Sharing out the kinetic energy in H₇⁶⁺ as a pentagonal bipyramid

Nuclei 1–5 (charge 1) are at height z = 0, 1.7 from the z axis, at azimuths 0°, 72°, …, 288°; nucleus 6 (charge 1) is at (0,0,2.4); nucleus 7 (charge 1) is at (0,0,−2.4). They are held fixed. An electron in ℝ³, at distances r₁, …, r₇ from them, has H = −½Δ − 1/r₁ − … − 1/r₇ in atomic units. How well do fragments of fewer than 7 nuclei bound its ground energy E from below?

Bounds are rounded outwards (lower ones down, upper ones up). Gaps, and the percentages of them closed, come from the printed bounds.

The point group D₅h makes the sites within {1–5} and {6,7} equivalent. The distances are
site | to 1 | to 2 | to 3 | to 4 | to 5 | to 6 | to 7
1 | 0 | 1.998 | 3.23 | 3.23 | 1.998 | 2.94 | 2.94
6 | 2.94 | 2.94 | 2.94 | 2.94 | 2.94 | 0 | 4.8

If H is an average of Hamiltonians with charges on fewer sites, E is at least the average of their ground energies, since H's ground state is a trial state for each of these fragments. If each fragment's weight is shared among its images under D₅h, it's enough to match the total charges 5 on {1–5} and 2 on {6,7}. Single atoms do best with charge 7 each and the weights 5/7 and 2/7, which gives E ≥ −24.5. For more sites, a search with linear programs picks weights, and charges in steps of 0.5. Beyond pairs it skips some sets of sites, favouring the most spread out. Pairs are certified in spheroidal coordinates, larger fragments by Birman–Schwinger.

With nearest-neighbour pairs:
−½Δ − 3.5/r₁ − 3.5/r₂ (sites 1.998 apart) ≥ −7.95, weight 3/7
−½Δ − 3.5/r₁ − 3.5/r₆ (sites 2.94 apart) ≥ −7.33, weight 4/7
The charges add up: (3/7)(7) + (4/7)(3.5) = 5 on {1–5}; (4/7)(3.5) = 2 on {6,7}. So E ≥ −(3/7)(7.95) − (4/7)(7.33) ≥ −7.60.

With all pairs:
−½Δ − 3.5/r₁ − 3.5/r₃ (sites 3.23 apart) ≥ −7.22, weight 5/7
−½Δ − 3.5/r₆ − 3.5/r₇ (sites 4.8 apart) ≥ −6.86, weight 2/7
The charges add up: (5/7)(7) = 5 on {1–5}; (2/7)(7) = 2 on {6,7}. So E ≥ −(5/7)(7.22) − (2/7)(6.86) ≥ −7.12.

With triples:
−½Δ − 2.5/r₁ − 2.5/r₂ − 2.5/r₄ (sites 1.998, 3.23, 3.23 apart) ≥ −5.34, weight 2/15
−½Δ − 2/r₁ − 2/r₃ − 2/r₆ (sites 3.23, 2.94, 2.94 apart) ≥ −3.45, weight 1/3
−½Δ − 2.5/r₁ − 2.5/r₃ − 2.5/r₆ ≥ −4.89, weight 8/15
The charges add up: (2/15)(7.5) + (1/3)(4) + (8/15)(5) = 5 on {1–5}; (1/3)(2) + (8/15)(2.5) = 2 on {6,7}. So E ≥ −(2/15)(5.34) − (1/3)(3.45) − (8/15)(4.89) ≥ −4.47.

With quadruples:
−½Δ − 1.5/r₁ − 1.5/r₂ − 1.5/r₄ − 1.5/r₆ (sites 1.998, 3.23, 2.94, 3.23, 2.94, 2.94 apart) ≥ −3.11, weight 1/3
−½Δ − 2/r₁ − 2/r₂ − 2/r₄ − 2/r₆ ≥ −4.57, weight 1/2
−½Δ − 1.5/r₁ − 1.5/r₃ − 1.5/r₆ − 1.5/r₇ (sites 3.23, 2.94, 2.94, 2.94, 2.94, 4.8 apart) ≥ −2.78, weight 1/6
The charges add up: (1/3)(4.5) + (1/2)(6) + (1/6)(3) = 5 on {1–5}; (1/3)(1.5) + (1/2)(2) + (1/6)(3) = 2 on {6,7}. So E ≥ −(1/3)(3.11) − (1/2)(4.57) − (1/6)(2.78) ≥ −3.79.

All 7 nuclei together, with 20 Sturmian shells each, give −3.2119 ≤ E ≤ −3.2106 in 2.6 s. Gaps are measured from −3.2106.
fragments | site sets tried | lower | gap/(−E) | previous gap closed | added time
atoms | 2 | −24.5 | 663% | – | –
nearest-neighbour pairs | 2 | −7.60 | 137% | 79% | 80 ms
all pairs | 4 | −7.12 | 122% | 11% | 90 ms
triples | 4 | −4.47 | 39% | 68% | 12 s
quadruples | 4 | −3.79 | 18% | 54% | 14 s

By weight, the chosen pairs are 3.68 apart, against 2.87 over all 21 pairs. Searching again without one pair and its equivalents takes −7.12 to −7.60 for {1,3} and −7.29 for {6,7}. The pair bound lets each fragment choose its own state, with these uncertified moments:
state | ⟨−½Δ⟩ | ⟨1/r⟩ at 1–5 | ⟨1/r⟩ at 6,7
{1,3}, charges 3.5, 3.5 | 6.11 | 1.90 | –
{6,7}, charges 3.5, 3.5 | 6.12 | – | 1.85
all 7 | 0.53 | 0.589 | 0.398
On average they pay 6.11 of kinetic energy for 13.2 of attraction, where the real state pays 0.53 for 3.7.

The nuclei repel by at least 7.656, so the −7.60 from nearest-neighbour pairs, unlike the atoms' bound, puts this geometry above −0.5, the energy of hydrogen and 6 distant bare nuclei.